Bounds on ground-state correlations in the t–J model on the triangular lattice at n = 1/3

Spin-½ electrons move on an infinite two-dimensional lattice, and the operators c are projected so that no site is doubly occupied. The bond vectors, in the lattice basis, are (1,0), (0,1), (1,1). Each site has six bonds.

  H = Σ_bonds [−t T_ij + J(S_i·S_j − (1/4) n_i n_j)],

with T_ij = Σ_σ (c†_iσ c_jσ + h.c.), n_i = n_i↑ + n_i↓ and S_i the spin at i. Here t = 1 and J = 0.2. There are n = 1/3 electrons per site, and e is the ground-state energy per site. What can be proved about ⟨n(00) n(01)⟩ and ⟨T(00,01)⟩ and about other local means, in any ground state averaged over the translations and point symmetries of H? Sites are named by position, so 10 is the site at (1,0).

Bounds and proved ranges are rounded outwards (lower ends down, upper ends up), and a tiny safety margin can shift even round values. Percentages and ratios come from the printed numbers.

Averaging also over spin rotations changes none of the means bounded here. The state's expectation values (moments) have the given density, and obey four more kinds of constraint. Minimizing and maximizing a mean over all symmetric moments that do so is a semidefinite program, whose dual certifies the range.

Positivity: ⟨O†O⟩ ≥ 0 for every O on one bond, and for all linear combinations of the following. Operators are taken from windows: those of radius 0 to 3, counted in bonds, around the sites 00 01 hold 2, 10, 24 and 44 sites. The largest supplies c_i. That of radius 1 supplies S_i; n_i; c†_i c_j; c_i c_j; ñ_i c_j; S_i c_j; S_i S_j; ñ_i c_l. Here a pair i, j is a bond; l is two bonds from i; ñ_i = n_i − 2/3. Adjoints and all spin components are included. Positivity is also imposed for all O on the sites 00 01 02 11 12. These involve 824 moments and give e ≥ −1.287.

Energy: a ground state lies below every trial state. Uncorrelated sites, filled at random, have energy −1/60. A Fermi sea with one fixed spin direction on each site (a net spin of 0.17 per site) gives e ≤ −1.011. Separate strips holding 5/6 of the bonds, in matrix-product states of bond dimension 120, give e ≤ −1.077. So the moments' energy is held below −1.077.

Stationarity: ⟨[H, O]⟩ = 0 for every number-conserving O. A search among O of low degree gave four independent equations with no new moments.

Stability: the state is a ground state of H − μN for some chemical potential μ, so ⟨O†[H − μN, O]⟩ ≥ 0. This is imposed for linear combinations of one-site operators from the window of radius 1. Since μ is unknown, they have to conserve N. For Hermitian O it is the sum rule ⟨[O, [H, O]]⟩ ≥ 0:
  O = n(00) gives 6⟨T(00,01)⟩ ≥ 0;
  O = Sᶻ(00) gives 1.5⟨T(00,01)⟩ − 0.8⟨S(00)·S(01)⟩ ≥ 0.

The table has the proved ranges as constraints are added, and then as some are weakened again.
constraints | ⟨n(00) n(01)⟩ | ⟨T(00,01)⟩ | seconds
single bonds and energy | 0.000 to 0.171 | 0.324 to 0.667 | <0.1
positivity and energy | 0.043 to 0.144 | 0.342 to 0.422 | 16
+ stationarity | 0.054 to 0.144 | 0.342 to 0.422 | 16
+ stability | 0.054 to 0.144 | 0.342 to 0.422 | 17
all four, with the mean-field ceiling −1.011 | 0.050 to 0.159 | 0.319 to 0.422 | 16
no energy ceiling | 0.000 to 0.334 | −0.001 to 0.422 | 12
no energy ceiling and no stability | 0.000 to 0.334 | −0.283 to 0.422 | 12
For ⟨n(00) n(01)⟩, stationarity narrows the range by 11%. With no ceiling it is 3.7 times as wide. For ⟨T(00,01)⟩, stationarity leaves the range as it is. With no ceiling it is 5.3 times as wide, and there stability cuts 40% of the range.

With all constraints, the proved ranges are these, beside uncertified values.
mean | bonds apart | proved range | best trial state | mean field
⟨T(00,01)⟩ | 1 | 0.342 to 0.422 | 0.350 | 0.337
⟨T(01,10)⟩ | 2 | −0.008 to 0.297 | 0.127 | 0.003
⟨T(00,20)⟩ | 2 | −0.102 to 0.256 | 0.078 | −0.061
⟨S(00)·S(01)⟩ | 1 | −0.050 to 0.028 | −0.023 | 0.021
⟨S(01)·S(10)⟩ | 2 | −0.089 to 0.043 | −0.008 | 0.028
⟨S(00)·S(20)⟩ | 2 | −0.093 to 0.047 | −0.003 | 0.028
⟨n(00) n(01)⟩ | 1 | 0.054 to 0.144 | 0.086 | 0.083
⟨n(01) n(10)⟩ | 2 | 0.059 to 0.181 | 0.108 | 0.111
⟨n(00) n(20)⟩ | 2 | 0.047 to 0.193 | 0.109 | 0.110

The sign of the spin correlation is left open for ⟨S(00)·S(01)⟩, ⟨S(01)·S(10)⟩ and ⟨S(00)·S(20)⟩. The ranges exclude the mean-field value of ⟨T(00,01)⟩. The energy itself is known to 20% of the 1.060 gained over the uncorrelated sites: −1.287 ≤ e ≤ −1.077.